Temple's bound for HeH₂³⁺ as an evenly spaced chain

Nuclei 1–3, of charges 1, 2, 1, are fixed on the z axis at 0, 2.5 and 5. An electron in ℝ³, at distances r₁, r₂, r₃ from them, has H = −½Δ − 1/r₁ − 2/r₂ − 1/r₃ in atomic units. We enclose its ground energy E from a trial function's mean ⟨H⟩ and variance σ².

Bounds are rounded outwards (lower ones down, upper ones up), and gaps come from the printed numbers. Each basis's ⟨H⟩ and Eckart's numerator are rounded up, and ρ and Eckart's denominator down.

The point group D∞h makes the sites within {1,3} equivalent. The distances, which the sums use unrounded, are
site | to 1 | to 2 | to 3 | others' charge/distance, summed | ⟨H⟩ in its 1s orbital
1 | 0 | 2.5 | 5 | 1.00 | −1.48
2 | 2.5 | 0 | 2.5 | 0.800 | −2.80

The ground state has no node, so the group leaves it unchanged, and all trial functions below are invariant too. If ρ is at most the next level of that symmetry, then ⟨(H−E)(H−ρ)⟩ ≥ 0, so E ≥ ⟨H⟩ − σ²/(ρ − ⟨H⟩) once ⟨H⟩ < ρ. Birman–Schwinger with N Sturmian shells on each of the 3 sites and a bounded tail certifies these floors under the first three such levels:
N | lowest | second | third | time
2 | −3.56 | −2.03 | −1.45 | 10 ms
4 | −2.99 | −1.56 | −1.07 | 8 ms
6 | −2.88 | −1.47 | −0.975 | 10 ms
8 | −2.84 | −1.45 | −0.950 | 10 ms
12 | −2.82 | −1.44 | −0.937 | 30 ms
20 | −2.806 | −1.428 | −0.9322 | 0.1 s
So take ρ = −1.43.

As a first trial function u, add up
3e^(−0.4r₂²) + 10e^(−2r₂²) + 7e^(−12r₂²).
With T = −½Δ and V = T − H, normalized u has ⟨T⟩ = 1.85, ⟨V⟩ = 4.62, ‖Tu‖² = 12.53, 2⟨Tu,Vu⟩ = 36.12 and ⟨V²⟩ = 34.71. So ⟨H⟩ is in [−2.78, −2.77] and σ² = ‖Hu‖² − ⟨H⟩² ≈ 12.53 − 36.12 + 34.71 − 7.71, from unrounded integrals, is at most 3.42, which gives E ≥ −2.78 − 3.42/1.34 ≥ −5.34.

Now give each site Gaussians with exponents 0.1×2.5ʲ, j = 0–31 for s, 1–10 for p, 1–6 for d and 2–4 for f, and keep their combinations of that symmetry; the interval integrals take 0.7 s. Temple uses the Ritz vector, and Lehmann's bound is Temple's maximized over the basis, which grows in j or in angular momentum, whichever gives the smaller σ². The split is the percentage of σ² within 0.06 of a site, from 0.06 to 0.6, and beyond 0.6 (uncertified).
basis | size | ⟨H⟩ | σ² ≤ | split | Temple | Lehmann | its gap/(−E)
s, j≤3 | 8 | −2.629 | 4.07 | 40/53/7 | −6.03 | −3.72 | 39%
s, j≤6 | 14 | −2.796 | 2.88 | 88/12/<1 | −4.91 | −3.36 | 20%
s, j≤10 | 22 | −2.801 | 0.572 | 99/1/<1 | −3.22 | −3.01 | 7.5%
s, j≤15 | 32 | −2.8011 | 0.0634 | 94/1/5 | −2.848 | −2.844 | 1.5%
s, j≤20 | 42 | −2.80110 | 0.00985 | 62/4/34 | −2.8083 | −2.8076 | 0.23%
s, j≤25 | 52 | −2.80110 | 0.00448 | 16/9/75 | −2.8044 | −2.8033 | 0.079%
sp, j≤25 | 62 | −2.80179 | 0.00257 | 27/7/66 | −2.8037 | −2.8032 | 0.050%
spd, j≤25 | 74 | −2.802129 | 0.000734 | 83/3/14 | −2.80267 | −2.80264 | 0.018%
spd, j≤31 | 86 | −2.8021299 | 0.000164 | 25/13/62 | −2.802250 | −2.802228 | 0.0035%
spdf, j≤31 | 89 | −2.8021328 | 0.000138 | 31/14/55 | −2.802234 | −2.802214 | 0.0029%
In the last row Temple's bound is 0.000138/1.37 ≈ 0.00010 under ⟨H⟩, and beats the Sturmian floor −2.806.

Raising the top exponent from 954 to 93132 divides σ² by 9.0 and lifts Temple's bound by 0.37, while the unrounded ⟨H⟩ moves by 2×10⁻⁵. A missing cusp costs variance in proportion to (charge × ψ)² at the site. The best ψ has |ψ| = 0.032 at {1,3} and |ψ| = 1.6 at {2}, which, counting every site, predicts shares of <1% and 100%; within 0.06 of the sites, the row s, j≤10 has <1% and 100%. In the row s, j≤6, Lehmann's vector cuts Temple's error, measured from −2.8021328, 3.8-fold although only 28% of it is the wanted state; 68% is the last row's second Ritz state, at −1.43.

Leaving out some of the 89 functions moves the two unrounded bounds as follows:
left out | ⟨H⟩ rises by | Lehmann falls by
j>10 | 2.3×10⁻⁵ | 0.12
exponents up to 0.25 | 0.0014 | 0.00068
p | 8.2×10⁻⁵ | 0.00015
d | 0.00032 | 0.00044
f | 2.8×10⁻⁶ | 1.5×10⁻⁵
those on {1,3} | 0.00060 | 0.00037
those on {2} | 0.72 | 0.17

With ρ = −2.03 from N = 2, Temple's last gap would be 0.00018 in place of 0.00010. Lehmann's method with two levels under ρ = −0.933 gives E ≥ −2.802192. Its floor for the second level of this symmetry, with the second Ritz value, puts that level in [−1.42582, −1.42570], which is [1.37631, 1.37650] above E. By Eckart's inequality, at most (⟨H⟩ − E)/(ρ − E) ≤ 6.0×10⁻⁵/1.37 ≤ 4.4×10⁻⁵ of the last Ritz vector's squared norm lies outside the true state. Altogether −2.802192 ≤ E ≤ −2.8021328.